A moment bootstrap for the pair-hopping model on the strained honeycomb lattice at n = 3/4

Spin-½ electrons move on an infinite two-dimensional lattice with sites A and B in each cell. Each cell's bonds, with the far end's cell offset in brackets, are of two types:
  α (zigzag chains): B–A(1,0), B–A(0,1), with t = 1, W = −2
  β (between chains): A–B, with t = 2, W = −8
Each site has three bonds.

  H = Σ_bonds [−t T_ij − W P_ij],

with T_ij = Σ_σ (c†_iσ c_jσ + h.c.), n_i = n_i↑ + n_i↓ and P_ij = c†_i↑ c†_i↓ c_j↓ c_j↑ + h.c. There are n = 3/4 electrons per site, or 3/2 per cell, and e is the ground-state energy per site. Which families of operators raise the lower bound on e most?

Bounds on e are rounded outwards (lower ones down, upper ones up), and a tiny safety margin can shift even round values. Gaps and percentages come from the rounded bounds.

For any operators O_a, the matrix ⟨O_a† O_b⟩ is positive semidefinite. The expectation values (moments) of a ground state averaged over the symmetries of H obey this. So the least energy of all symmetric moments that do, and that have the given density, is a lower bound, which a sum of squares certifies. Sites are named by position, so B10 is site B of cell (1,0). The equation of motion
  [c↑(A11), H] = −[c↑(B01) + c↑(B10)] − 2 c↑(B11) + 2 c†↓(A11) [c↓(B01) c↑(B01) + c↓(B10) c↑(B10)] + 8 c†↓(A11) c↓(B11) c↑(B11)
suggests which O to try.

Positive density matrices on single bonds, kept throughout, give e ≥ −4.5001. At that optimum the amplitudes g = ⟨c†_i↑ c_j↑⟩ around a site have Σg² = 3 × 0.000² ≈ 0.000, within Pauli's limit ⟨n↑⟩(1 − ⟨n↑⟩) = 0.375 × 0.625 ≈ 0.234. Operators are taken from windows: those of radius 0 to 2, counted in bonds, around the sites B00 A01 hold 2, 6 and 14 sites. Taking as O every c_i and c†_i in the largest window gains nothing at this precision. That optimum has Σg² = 3 × 0.000² ≈ 0.000. The site is empty, spin up, spin down or doubly occupied with probabilities 0.625, 0, 0 and 0.375, for which Cauchy–Schwarz allows 0(√0.625 + √0.375)² ≈ 0.000. Adding b_iσ = (2n_i,−σ − 1)c_iσ gains nothing at this precision.

Upper bounds come from trial states. Uncorrelated sites, filled at random, have energy 0. A Hartree–Fock state in a tripled cell (local spins up to 0.13, a net spin of 0.09 per site, densities that differ by up to 0.06 on equivalent sites) gives e ≤ −1.7925. Separate strips holding 8/9 of the bonds, in matrix-product states of bond dimension 120, give e ≤ −3.4744. A gap is the distance from a lower bound to −3.4744, relative to the energy 3.4744 gained over the uncorrelated sites.

Each round now tries every remaining family and keeps the best. One-site operators fill the window of radius 2, and the others that of radius 1, which has 5 bonds. Here a pair i, j is a bond; a triple i, j, k is any three connected sites; l is two bonds from i; ñ_i = n_i − 1; S is the spin. Adjoints and all spin components are included. The 3-site ρ is the density matrix of the sites A00 B00 A01 and B00 A01 A10. A ground state also has ⟨[H, O]⟩ = 0, which is tried for number-conserving O of low degree whose equation needs no new moments. Each entry is the rise of the rounded lower bound, in percent of the distance 1.0257 from −4.5001 to the upper bound, and 0 stands for anything under 0.05.
family | new moments at first | round 1 | round 2 | round 3 | round 4 | round 5 | round 6
{n_i, n_i², S_i, c†_i c_j} | 135 | 0 | 1.3 | 0.3 | 0.1 | 0 | 0
{c_i c_i, c_i c_j} | 42 | 0 | 0 | 0 | 0 | 0 | 0
ñ_i c_j | 78 | 0 | 4.4 | 1.0 | kept | kept | kept
S_i c_j | 88 | 0 | 0.2 | 0.5 | 0.3 | 0.1 | 0.1
c†_i c_j c_j | 77 | 0 | 23.1 | kept | kept | kept | kept
S_i S_j | 13 | 0 | 0 | 0 | 0 | 0 | 0
S_i b_j | 88 | 0 | 0.2 | 0.8 | 0.2 | 0.1 | 0.1
c†_i c_j c_k | 426 | 0 | 0.1 | 0.4 | 0.3 | kept | kept
c†_i c_l | 36 | 0 | 0 | 0 | 0 | 0 | 0
c_i c_l | 20 | 0 | 0 | 0 | 0 | 0 | 0
S_i c_l | 137 | 0 | 0 | 0 | 0.1 | 0 | 0
3-site ρ | 121 | 30.7 | kept | kept | kept | kept | kept
⟨[H, O]⟩ = 0 | 0 | no equations | 0.4 | 0.9 | 0.3 | 0.2 | kept
Once 3-site ρ is in, the gain from c†_i c_j c_j grows from 0% to 23.1%. Once 3-site ρ is in, the gain from ñ_i c_j grows from 0% to 4.4%. Most of what ñ_i c_j offered in round 2 is also supplied by c†_i c_j c_j.

In the ladder each row adds to those above it. The last columns are some uncertified means at one optimum. Sums and limits use their unrounded values.
added | moments | largest matrix | seconds for this solve alone | lower bound | gap | T_ij on α | P_ij on α | T_ij on β | P_ij on β | S_i·S_j on α | Σg² | its Cauchy–Schwarz limit
bonds only | 18 | 4 | <0.1 | −4.5001 | 30% | 0.000 | −0.750 | 0.000 | −0.750 | 0.000 | 0.000 | 0.000
c_i | 35 | 14 | <0.1 | −4.5001 | 30% | 0.000 | −0.750 | 0.000 | −0.750 | 0.000 | 0.000 | 0.000
b_i | 73 | 28 | <0.1 | −4.5001 | 30% | 0.000 | −0.750 | 0.000 | −0.750 | 0.000 | 0.000 | 0.000
3-site ρ | 194 | 28 | 0.1 | −4.1848 | 20% | 0.024 | −0.617 | 0.010 | −0.729 | −0.001 | 0.00008 | 0.002
c†_i c_j c_j | 252 | 38 | 0.1 | −3.9479 | 14% | 0.073 | −0.477 | 0.020 | −0.725 | −0.004 | 0.001 | 0.011
ñ_i c_j | 326 | 48 | 0.2 | −3.9378 | 13% | 0.045 | −0.482 | 0.009 | −0.730 | −0.002 | 0.0003 | 0.005
c†_i c_j c_k | 807 | 84 | 2 | −3.9349 | 13% | 0.037 | −0.483 | 0.006 | −0.731 | −0.002 | 0.0002 | 0.004
⟨[H, O]⟩ = 0 | 807 | 84 | 2 | −3.9329 | 13% | 0.025 | −0.483 | 0.004 | −0.734 | −0.001 | 0.00008 | 0.002
S_i b_j | 998 | 94 | 3 | −3.9316 | 13% | 0.022 | −0.484 | 0.002 | −0.735 | −0.001 | 0.00006 | 0.002
all the others at once | 1626 | 116 | 6 | −3.9306 | 13% | 0.020 | −0.485 | 0.002 | −0.735 | −0.001 | 0.00005 | 0.002

From the bound −3.9316 after round 6, leaving out c†_i c_j c_j costs 0.1954; 3-site ρ costs 0.0477; b_i costs 0.0019; ⟨[H, O]⟩ = 0 costs 0.0019; ñ_i c_j costs 0.0016; c†_i c_j c_k costs 0.0014; S_i b_j costs 0.0013; c_i costs 0.0008.

The gap 0.4562 of the best bound splits among the terms of H by the difference of their uncertified means:
term | coefficient per site | mean in the bound | in the best trial state | part of the gap
T_ij on α bonds | −1 | 0.01993 | 0.03453 | −0.015
P_ij on α bonds | 2 | −0.48463 | −0.27648 | 0.416
T_ij on β bonds | −1 | 0.00198 | 0.00425 | −0.002
P_ij on β bonds | 4 | −0.73483 | −0.72066 | 0.057

Result: −3.9306 ≤ e ≤ −3.4744, a gap of 13%. The best mean-field energy found, −1.7925, is too high by 1.6819 to 2.1381.